A static Holstein distortion of the spinless t–V model on a chain with four-rings, 8-rings and five sites per cell at n = 1/5

Spinless fermions move on an infinite one-dimensional lattice with sites A, B, C, D and E in each cell. Each cell's bonds, with the far end's cell offset in brackets, are of four types:
  α: A–B, A–D
  β: B–C, C–D
  γ: C–E
  δ: A–E(1), E–A(1)
Coordination numbers are 4 for A, 2 for B and D, and 3 for C and E.

  H = Σ_bonds [−t T_ij + V n_i n_j],

with T_ij = c†_i c_j + h.c. and n_i = c†_i c_i. Here t = 1 and V = 1.5. There are n = 1/5 fermions per site, or 1 per cell, and e is the ground-state energy per site. A static distortion adds u n_i to H on B, and subtracts it on D, at an elastic cost Ku² per site, with |u| ≤ 4. For which K does the minimum of Φ = e(u) + Ku² provably lie at u ≠ 0, and where?

Bounds on e, Φ and |u| are rounded outwards (lower ones down, upper ones up), and the limits on K down. Gaps come from the printed numbers.

Lower bounds come from Anderson's argument. In a symmetry-averaged state equivalent terms have equal means, so one cell of H − μ Σ n_i has the same mean as any cluster operator h with the same total coefficient for each type of term. That mean is at least the lowest level of h over all particle numbers. The equivalent sites are B ~ D. At u ≠ 0 only the symmetries that keep the distortion count, so some types split. The coefficients are optimized on the sites A0 B0 C0 D0 E0 E1, and then on A0 E0 A1 B1 C1 D1 E1 A2 B2 C2 D2 E2 E3, in 2 s a point. Sites are named by position, so B1 is site B of cell 1. Upper bounds are from matrix-product states of bond dimension up to 56. The gap between the two is given relative to the energy 0.5431 that the undistorted trial state gains over uncorrelated sites, filled at random. At u = 0 these have energy 0.0840.

At u = 0, with sites numbered from 1 as listed, the coefficients on six sites, at μ = −2.07, round to
  h = −2(T_12 + T_14)/2 − 2(T_23 + T_34)/2 − T_35 − 2 T_16 + 3(n_1 n_2 + n_1 n_4)/2 + 3(n_2 n_3 + n_3 n_4)/2 + 1.5 n_3 n_5 + 3 n_1 n_6 + 2.07 n_1 + 4.14(n_2 + n_4)/2 + 2.07 n_3 + 0.39 n_5 + 1.68 n_6.
With 0, 1, 2, … fermions the lowest levels are about 0.00, −0.731, −0.731, 1.48, 4.28, 11.40, 20.85. The proved minimum gives e ≥ [−0.7306 − 2.07]/5 ≥ −0.5602.

At u = 2, the coefficients on six sites, at μ = −1.91, round to
  h = −T_12 − T_14 − T_23 − T_34 − T_35 − 2 T_16 + 1.5 n_1 n_2 + 1.5 n_1 n_4 + 1.5 n_2 n_3 + 1.5 n_3 n_4 + 1.5 n_3 n_5 + 3 n_1 n_6 + 3.91 n_2 − 0.09 n_4 + 1.91 n_1 + 1.91 n_3 + 0.33 n_5 + 1.58 n_6.
The levels are about 0.00, −1.265, −1.264, −0.23, 3.59, 10.63, 20.05. The proved minimum gives e ≥ [−1.2652 − 1.91]/5 ≥ −0.6351.

The table's other lower bounds, including all those on 13 sites, come from separate certificates that are not shown. Unless stated otherwise, what follows uses the better lower bound in each row.
u | lower bound, 6 sites | lower bound, 13 sites | upper bound | gap
0 | −0.5602 | −0.4795 | −0.4591 | 3.8%
0.25 | −0.5611 | −0.4813 | – | –
0.5 | −0.5639 | −0.4868 | −0.4680 | 3.5%
1 | −0.5758 | −0.5092 | −0.4944 | 2.7%
1.5 | −0.5985 | −0.5471 | −0.5369 | 1.9%
2 | −0.6351 | −0.5993 | −0.5930 | 1.2%
2.5 | −0.6870 | −0.6636 | −0.6600 | 0.66%
3 | −0.7523 | −0.7371 | −0.7351 | 0.37%
4 | −0.9093 | −0.9025 | – | –

The lattice distorts if some trial state has Φ below the lower bound at u = 0:
  u = 0.5: −0.4680 is too high
  u = 1: (−0.4795 + 0.4944)/1² proves it for K < 0.014
  u = 1.5: (−0.4795 + 0.5369)/1.5² proves it for K < 0.025
  u = 2: (−0.4795 + 0.5930)/2² proves it for K < 0.028
  u = 2.5: (−0.4795 + 0.6600)/2.5² proves it for K < 0.028
  u = 3: (−0.4795 + 0.7351)/3² proves it for K < 0.028
So u ≠ 0 for every K < 0.028. The bound from six sites would reach K < 0.019. If the trial energy at u = 0 were exact, the limit would be 0.035.

A symmetry reverses u, and e is concave in u since H is linear in it. So between grid points e lies above the chords of the lower bounds. At K = 0.023 the best trial state has Φ ≤ −0.7351 + 0.023 × 3² ≤ −0.5281.
range of u | slope of the chord | Φ is at least | verdict
0 to 0.25 | −0.0072 | −0.4801 | excluded
0.25 to 0.5 | −0.022 | −0.4811 | excluded
0.5 to 1 | −0.0448 | −0.4863 | excluded
1 to 1.5 | −0.0758 | −0.4954 | excluded
1.5 to 2 | −0.1044 | −0.5073 | excluded
2 to 2.5 | −0.1286 | −0.5199 | excluded
2.5 to 3 | −0.147 | −0.5301 | possible
3 to 4 | −0.1654 | −0.5383 | possible
Solving for the crossings, and rounding outwards, leaves 2.84 ≤ |u| ≤ 4.

At K = 0.016, u = 3 gives Φ ≤ −0.5911, which leaves 2.96 ≤ |u| ≤ 4. At K = 0.05, u = 0 gives Φ ≤ −0.4591, which leaves |u| ≤ 1.01. At K = 0.1, u = 0 gives Φ ≤ −0.4591, which leaves |u| ≤ 0.55.